Heat-bath dynamics of the paths of a 3-state Markov chain

A doubly infinite sequence of the letters a, b, c is a stationary Markov chain, whose transition matrix is [[2,3,1], [4,1,1], [1,3,2]]/6. At rate 1 each site is redrawn given all the others. Bound the generator's gap Δ in equilibrium.

All bounds are rounded outwards (lower ones down, upper ones up). The percentage width comes from the printed bounds, as does the percentage after “at least”, which is rounded down.

Minus the generator is H = Σhᵢ, with projectors hᵢ = 1 − (conditional average over site i). In each context, with a dot for that site, the odds of a:b:c are
4:12:1 in a·a
2:1:1 in a·b
2:3:2 in a·c
8:4:1 in b·a
12:1:3 in b·b
4:1:2 in b·c
1:6:1 in c·a
1:1:2 in c·b
1:3:4 in c·c

Path coupling gives Δ ≥ κ if a one-site difference between two copies always heals faster, by κ, than it spreads. The difference heals at rate 1, and spreads at the total variation by which it shifts a neighbour's law. When the site beyond is a, b, c, that is:
difference | left | right | worst total
a/b | 31/68, 51/208, 1/2 | 88/221, 1/4, 2/7 | 397/442
a/c | 33/119, 19/91, 3/8 | 15/136, 1/4, 3/14 | 5/8
b/c | 3/14, 5/28, 1/8 | 51/104, 1/2, 25/56 | 5/7
So κ = 1 − 397/442 = 45/442.

H² is H plus anticommutators, and only nearby ones can be negative. They obey {hᵢ,hⱼ} ≥ −c(hᵢ + hⱼ), with c the largest canonical correlation below 1 between the two sites, given the rest. The leading cases, one for each nonzero value:
context | joint weights | c²
a··a | [[8,24,2], [24,12,3], [2,12,2]] | 420784x² − 84139x + 576 = 0, x = 0.193
a··b | [[4,2,2], [12,1,3], [1,1,2]] | 7616x² − 1215x + 18 = 0, x = 0.143
a··c | [[4,6,4], [12,3,6], [1,3,4]] | 186592x² − 31465x + 576 = 0, x = 0.148
b··a | [[16,48,4], [8,4,1], [2,12,2]] | 0.105
b··b | [[24,12,12], [12,1,3], [3,3,6]] | 23296x² − 2527x + 36 = 0, x = 0.0916
b··c | [[8,12,8], [4,1,2], [1,3,4]] | 570752x² − 62139x + 1152 = 0, x = 0.0852
c··a | [[4,12,1], [24,12,3], [4,24,4]] | 14144x² − 3305x + 18 = 0, x = 0.228
c··b | [[2,1,1], [12,1,3], [2,2,4]] | 4096x² − 864x + 9 = 0, x = (27 + 3√65)/256
c··c | [[2,3,2], [12,3,6], [2,6,8]] | 3136x² − 637x + 9 = 0, x = 0.188
So c ≤ 0.478: H² ≥ (1 − 2c)H gives Δ ≥ 0.044.

The transfer matrix on a, b, c is [[2,3,1], [4,1,1], [1,3,2]]/6. From (3x + 1)(6x − 1)(x − 1) = 0 its top eigenvalue is 1, with left vector (17, 15, 8) and right (1, 1, 1). So P(aa) = 17/120, P(ab) = 17/80, P(ac) = 17/240, P(ba) = 1/4, P(bb) = 1/16, P(bc) = 1/16, P(ca) = 1/30, P(cb) = 1/10, P(cc) = 1/15.

Upper bounds. A test function Σₓe^(ikx)uₓ gives Δ ≤ f/S, its Dirichlet form over its variance, per site. Below, [w] is 1 where the string w occurs and 0 elsewhere. For u = [b] at k = π, f sums probability × rate × |change|² over one direction of each move that contributes: a(b→a)a 17/120 × 4/17 × 1; a(b→a)b 17/480 × 1/2 × 1; a(b→a)c 17/480 × 2/7 × 1; a(c→b)a 17/1440 × 12/17 × 1; a(c→b)b 17/480 × 1/4 × 1; a(c→b)c 17/720 × 3/7 × 1; b(b→a)a 1/24 × 8/13 × 1; b(b→a)b 1/96 × 3/4 × 1; b(b→a)c 1/96 × 4/7 × 1; b(c→b)a 1/96 × 4/13 × 1; b(c→b)b 1/32 × 1/16 × 1; b(c→b)c 1/48 × 1/7 × 1; c(b→a)a 1/15 × 1/8 × 1; c(b→a)b 1/60 × 1/4 × 1; c(b→a)c 1/60 × 1/8 × 1; c(c→b)a 1/90 × 3/4 × 1; c(c→b)b 1/30 × 1/4 × 1; c(c→b)c 1/45 × 3/8 × 1. S is the Fourier sum of the covariances at all distances, and both come from unrounded values. The best few distinct bounds from each length of string, with k the best multiple of π/2 or π/3 for each u:
u | mean | covariance at distance 0, 1, … | k | S | f | Δ ≤
[a] | 17/40 | 391/1600, −187/4800, 289/14400 | π | 85/224 | 409/2080 | 0.519
[b] | 3/8 | 15/64, −5/64, 5/192 | π | 15/32 | 0.1756 | 0.375
[a] − [b] | 1/20 | 319/400, −313/1200, 79/900 | π | 443/280 | 0.6025 | 0.381
[b] − [c] | 7/40 | 871/1600, −307/4800, 589/14400 | π | 881/1120 | 0.4384 | 0.558
[ab] | 17/80 | 1071/6400, −289/6400, 493/19200 | π | 1479/4480 | 0.2031 | 0.616
[ba] | 1/4 | 3/16, −1/16, 1/48 | π | 3/8 | 0.2196 | 0.586
[aba] | 17/120 | 0.122, −289/14400, 391/14400 | π | 0.231 | 0.164 | 0.710
[bab] | 1/8 | 7/64, −1/64, 5/192 | π | 7/32 | 0.1514 | 0.693
Optimizing u on 2, 3, 4, 5 sites (6, 18, 54, 162 parameters, 0.1 s) gives Δ ≤ 0.3625, 0.3603, 0.3603, 0.3603 at k = π.

Lower bounds. Let εₘ be the least nonzero level of m consecutive terms with the worst fixed boundary. Terms more than 1 apart commute, so their products are ≥ 0, and ‖h‖ ≤ 1. Squaring the block and adding its translates, as Knabe did, then gives Δ ≥ (mεₘ − 1)/(m − 1). Gosset and Mozgunov's weights j(m + 1 − j) on the terms give (35/32)(ε₅ − 1/7) at m = 5. A semidefinite program also finds a γ for which H² − γH splits into positive m-term pieces and positive distant products, so Δ ≥ γ.
m | largest matrix | εₘ ≥ | that boundary | Knabe | Gosset–Mozgunov | unknowns in the program | γ | seconds
2 | 9 | 0.5224 | c…a | 0.0448 | 0.0448 | 27 | 0.335 | 0.04
3 | 27 | 0.4667 | c…a | 0.200 | 0.231 | 324 | 0.3576 | 0.1
4 | 81 | 0.4336 | c…a | 0.2448 | 0.278 | – | not run | 0.03
5 | 243 | 0.4139 | c…a | 0.267 | 0.296 | – | not run | 0.2

So 0.3576 ≤ Δ ≤ 0.3603, a width of 0.75% of the upper bound. The level ε₅ exceeds Δ by at least 14%.